Lowest level of a polyomino of 18 squares with hard, free and attractive walls

· · · A · ·
B C D E F G
· H I J · ·
K L M N · ·
· O P Q R ·

In the union of these 18 unit squares, a particle has the energy ∫|∇ψ|² + ∮αψ², so that ∂ψ/∂n + αψ = 0 on the boundary. Here α = −1 along the right of G; α = 0 (free, or Neumann) along the right of JN, the left of A and the top of R; and α = ∞ (hard, ψ = 0) on every other wall. Bound the lowest eigenvalue λ, in the continuum, and decide its sign. How does λ respond to a change of one wall?

Bounds are rounded outwards (lower ones down, upper ones up). Gaps come from the printed numbers.

Along a straight run of squares, the energy per unit probability is at least the lowest level of an interval with the same length and end coefficients.

direction | runs | length | α at the ends | level ≥
along x | A | 1 | 0, ∞ | 2.467
along x | BCDEFG | 6 | −1, ∞ | −1.000
along x | HIJ | 3 | 0, ∞ | 0.274
along x | KLMN | 4 | 0, ∞ | 0.154
along x | OPQR | 4 | ∞, ∞ | 0.616
along y | AEJNQ | 5 | ∞, ∞ | 0.394
along y | B, F, G, K | 1 | ∞, ∞ | 9.869
along y | CHLO, DIMP | 4 | ∞, ∞ | 0.616
along y | R | 1 | 0, ∞ | 2.467

No square's two runs are cheaper than E's, so slicing gives λ ≥ −0.606.

From above, try a piecewise bilinear ψ with these corner values:

 ·  ·  ·  0  0  ·  ·
 0  0  0  0  0  0  0
 0  0  8 11  0  0  0
 0  0 12 17 19  ·  ·
 0  0  9 14 11  0  ·
 ·  0  0  0  0  0  ·

Summed over A to R, ∫|∇ψ|² = (0 + 0 + 256 + 564 + 484 + 0 + 0 + 640 + 250 + 1228 + 0 + 684 + 204 + 208 + 324 + 856 + 960 + 484)/6 = 3571/3 and ∫ψ² = (0 + 0 + 256 + 1092 + 484 + 0 + 0 + 1216 + 5308 + 5542 + 0 + 1332 + 6186 + 8470 + 324 + 1612 + 1884 + 484)/36 = 17095/18. The integral of ψ² is 0 where α = −1. So λ ≤ 21426/17095 ≤ 1.254.

Hersch's method gives each shared edge its own number p, and adds p∫ψ² over that edge to the energy on one side and −p∫ψ² on the other, which changes nothing in total. Each square then separates into intervals with these Robin coefficients at their ends (α at walls), and λ is at least the lowest square's level. The table gives each interval's two coefficients and its ground state, with rounded constants and coordinates measured within the square, and adds up the exact levels, each rounded down.

square | x ends: ground state | y ends: ground state | level ≥
A | (0, ∞): cos(πx/2) | (−1.46, ∞): sinh(1.23(1−y)) | 2.467 − 1.514 = 0.953
B | (∞, −3): sinh(2.98x) | (∞, ∞): sin(πy) | −8.909 + 9.869 = 0.960
C | (3, −0.81): sinh(0.373x + 0.13) | (−0.6, ∞): sin(1.05(1−y)) | −0.140 + 1.108 = 0.968
D | (0.81, −0.41): sin(0.245x + 0.29) | (−0.68, ∞): sin(0.949(1−y)) | 0.059 + 0.900 = 0.959
E | (0.41, 2.98): sin(1.41(1−x) + 0.44) | (−1.07, 1.46): sinh(1.02(1−y) + 0.87) | 1.991 − 1.045 = 0.946
F | (−2.98, 2.95): cosh(2.98(1−x) + 2.6) | (∞, ∞): sin(πy) | −8.881 + 9.869 = 0.988
G | (−2.95, −1): cosh(2.98(1−x) − 0.35) | (∞, ∞): sin(πy) | −8.885 + 9.869 = 0.984
H | (∞, −0.76): sin(0.828x) | (−0.19, 0.6): cos(0.510y + 0.36) | 0.686 + 0.259 = 0.945
I | (0.76, −0.17): cos(0.619x − 0.89) | (0.01, 0.68): cos(0.750y − 0.013) | 0.383 + 0.562 = 0.945
J | (0.17, 0): cos(0.401(1−x)) | (0.01, 1.07): cos(0.889y − 0.011) | 0.160 + 0.790 = 0.950
K | (∞, −3): sinh(2.98x) | (∞, ∞): sin(πy) | −8.909 + 9.869 = 0.960
L | (3, −0.75): 1 + 3.00x | (0.97, 0.19): cos(0.975y − 0.78) | 0.950
M | (0.75, −0.19): cos(0.592x − 0.90) | (0.77, −0.01): cos(0.771y − 0.78) | 0.350 + 0.595 = 0.945
N | (0.19, 0): cos(0.423(1−x)) | (1.09, −0.01): cos(0.880y − 0.89) | 0.178 + 0.774 = 0.952
O | (∞, −0.69): sin(0.935x) | (∞, −0.97): sin(0.299y) | 0.874 + 0.089 = 0.963
P | (0.69, −0.21): cos(0.537x − 0.91) | (∞, −0.77): sin(0.812y) | 0.288 + 0.659 = 0.947
Q | (0.21, 1.46): cos(1.11x − 0.19) | (∞, −1.09): sinh(0.524y) | 1.228 − 0.275 = 0.953
R | (−1.46, ∞): sinh(1.23(1−x)) | (∞, 0): sin(πy/2) | −1.514 + 2.467 = 0.953

Hence λ ≥ 0.945, set by H, I and M. Subdividing tightens this. Each row below uses the optimal p on its grid for the lower bound, and Rayleigh–Ritz with piecewise biquadratic functions for the upper one. The best trial state's kinetic energy is 1.04. Graded parts grow as 1:3:5:… from both ends.

parts per side | numbers p | functions | lower | upper | gap/kinetic energy | time
1 | 23 | 54 | 0.950 | 1.086 | 13% | 6 ms
2 equal | 118 | 254 | 0.969 | 1.065 | 9.2% | 10 ms
4 graded | 524 | 1086 | 1.003 | 1.046 | 4.1% | 40 ms
8 graded | 2200 | 4478 | 1.020 | 1.039 | 1.8% | 0.1 s
16 graded | 9008 | 18174 | 1.0280 | 1.0354 | 0.71% | 0.8 s

The attraction is too weak to pull λ below zero, which the printed certificate is the first to prove.

With a single wall changed, the same two methods give these enclosures of λ, for seven of the 18 walls.

wall | α | lower | upper
right of G | −1 → 0 | 1.025 | 1.037
left of A | 0 → ∞ | 1.030 | 1.040
top of R | 0 → ∞ | 1.084 | 1.105
right of JN | 0 → ∞ | 1.609 | 1.614
bottom of B | ∞ → 0 | 1.024 | 1.036
left of H | ∞ → 0 | 0.954 | 0.971
top of FG | ∞ → 0 | 1.018 | 1.031